A particle in a polyiamond of 23 triangles

·· ·· ·· ▲A ▼B ▲C ▼D
▲E ▼F ▲G ▼H ▲I ▼J ··
▼K ▲L ▼M ▲N ▼O ▲P ··
▲Q ▼R ▲S ▼T ▲U ▼V ▲W

These equilateral triangles of side 1 are joined along their common edges. Bound the lowest eigenvalue λ₁ of the continuum −∇² with hard walls. How much must be known about the higher levels?

Bounds are rounded outwards (lower ones down, upper ones up), and the tabulated levels μ are rounded down and Ritz values up. Gaps come from the printed bounds.

The area is 23√3/4, so Faber–Krahn gives λ₁ ≥ 1.824. Along the three lattice directions, chord lengths ℓ are at most (4, 4, 3) in H, I, O, R, S and T; (4, 3, 3) in G, L, M and N; (4, 4, 2) in A and V. Each chord costs at least π²/ℓ², |∇ψ|² is 2/3 of the three squared derivatives' sum, and no triangle, listed or not, has a smaller Σ1/ℓ² than the first, so λ₁ ≥ (2π²/3)(1/16 + 1/16 + 1/9) ≥ 1.553.

Crouzeix–Raviart functions are linear on each triangle and match only at edge midpoints. Their lowest level μ obeys μu = 16u − 4s, where s sums u over the other edges of an edge's two triangles. By Collatz–Wielandt, the largest s/u for any positive u on the 27 inner edges bounds μ from below:

edge | u | s | s/u ≤
AB | 16 | 42 + 13 = 55 | 3.438
AH | 42 | 16 + 66 + 63 = 145 | 3.453
BC | 13 | 16 + 10 + 19 = 45 | 3.462
CD | 10 | 13 + 19 = 32 | 3.200
CJ | 19 | 13 + 10 + 43 = 66 | 3.474
EF | 19 | 17 + 47 = 64 | 3.369
EK | 17 | 19 + 40 = 59 | 3.471
FG | 47 | 19 + 66 + 78 = 163 | 3.469
GH | 66 | 42 + 47 + 78 + 63 = 230 | 3.485
GM | 78 | 47 + 66 + 73 + 86 = 272 | 3.488
HI | 63 | 42 + 66 + 43 + 67 = 218 | 3.461
IJ | 43 | 19 + 63 + 67 = 149 | 3.466
IO | 67 | 63 + 43 + 78 + 49 = 233 | 3.478
KL | 40 | 17 + 73 + 49 = 139 | 3.475
LM | 73 | 78 + 40 + 49 + 86 = 253 | 3.466
LR | 49 | 40 + 73 + 24 + 33 = 170 | 3.470
MN | 86 | 78 + 73 + 78 + 70 = 299 | 3.477
NO | 78 | 67 + 86 + 70 + 49 = 272 | 3.488
NT | 70 | 86 + 78 + 41 + 39 = 244 | 3.486
OP | 49 | 67 + 78 + 25 = 170 | 3.470
PV | 25 | 49 + 23 + 14 = 86 | 3.440
QR | 24 | 49 + 33 = 82 | 3.417
RS | 33 | 49 + 24 + 41 = 114 | 3.455
ST | 41 | 70 + 33 + 39 = 142 | 3.464
TU | 39 | 70 + 41 + 23 = 134 | 3.436
UV | 23 | 25 + 39 + 14 = 78 | 3.392
VW | 14 | 25 + 23 = 48 | 3.429

So μ ≥ 16 − 4×136/39 = 80/39, from GM and NO. Liu's bound 1/λ₁ ≤ 1/μ + (0.1893h)² allows for what such functions miss on triangles of side h. With h = 1 it gives λ₁ ≥ 1.910. From above, take a continuous piecewise linear ψ with these values on the lattice with h = 1/2, where dots lie on the wall:

                 ·   ·   ·   ·   ·
               ·   3   3   1   ·
     ·   ·   ·   6   6   3   ·
   ·   4   8  11  11   6   ·
 ·   4  10  15  16  11   ·
   ·   7  14  17  15   8   ·
     ·   9  13  14  11   5   ·
   ·   3   6   8   7   5   2   ·
 ·   ·   ·   ·   ·   ·   ·   ·   ·

With Σψ² = 2778 and Σψψ′ = 7084 over neighbouring pairs, λ₁ ≤ 32(8334 − 7084)/(8334 + 7084) ≤ 2.595. On finer meshes, the same two methods give:

h | edges | μ | lower | upper | gap/upper | time
1/2 | 123 | 2.3163 | 2.269 | 2.585 | 12% | 8 ms
1/4 | 522 | 2.383 | 2.370 | 2.465 | 3.9% | 10 ms
1/8 | 2148 | 2.40525 | 2.402 | 2.431 | 1.2% | 40 ms
1/16 | 8712 | 2.4125 | 2.4116 | 2.4209 | 0.38% | 0.5 s (also bounding λ₂ to λ₅)

The finest mesh also proves λ₂ ≥ ρ = 5.24. For a normalized trial state u of energy Λ < ρ and a field σ with div σ = −Λu, let η² = ∫|σ − ∇u|². Lehmann–Goerisch gives 1/λ₁ ≤ 1/Λ + ρη²/(Λ²(ρ − Λ)).

degree | triangles | η² | lower | upper Λ | gap/upper | time
2 | 92 | 0.0134 | 2.401 | 2.4263 | 1.0% | 10 ms
4 | 92 | 0.0024 | 2.4133 | 2.4178 | 0.19% | 20 ms
2 | 152, graded | 0.0026 | 2.4138 | 2.4187 | 0.20% | 10 ms
4 | 212, graded | 1.3×10⁻⁵ | 2.416176 | 2.416201 | 0.0010% | 30 ms

Keep degree 4 without grading, whose lowest Ritz values are 2.4178, 5.258, 5.901 and 8.286. With n states, ρ must bound level n + 1 and exceed the n-th of these.

n | source of ρ | ρ | λ₁ ≥ | gap/2.4178
1 | two equal discs (Krahn–Szegő) | 3.64 | 2.4106 | 0.30%
1 | h = 1/2 | 4.80 | 2.4129 | 0.20%
1 | h = 1/4 | 5.12 | 2.4132 | 0.19%
1 | h = 1/16 | 5.24 | 2.4133 | 0.19%
2 | h = 1/16 | 5.88 | 2.4136 | 0.17%
4 | h = 1/16 | 9.86 | 2.4145 | 0.14%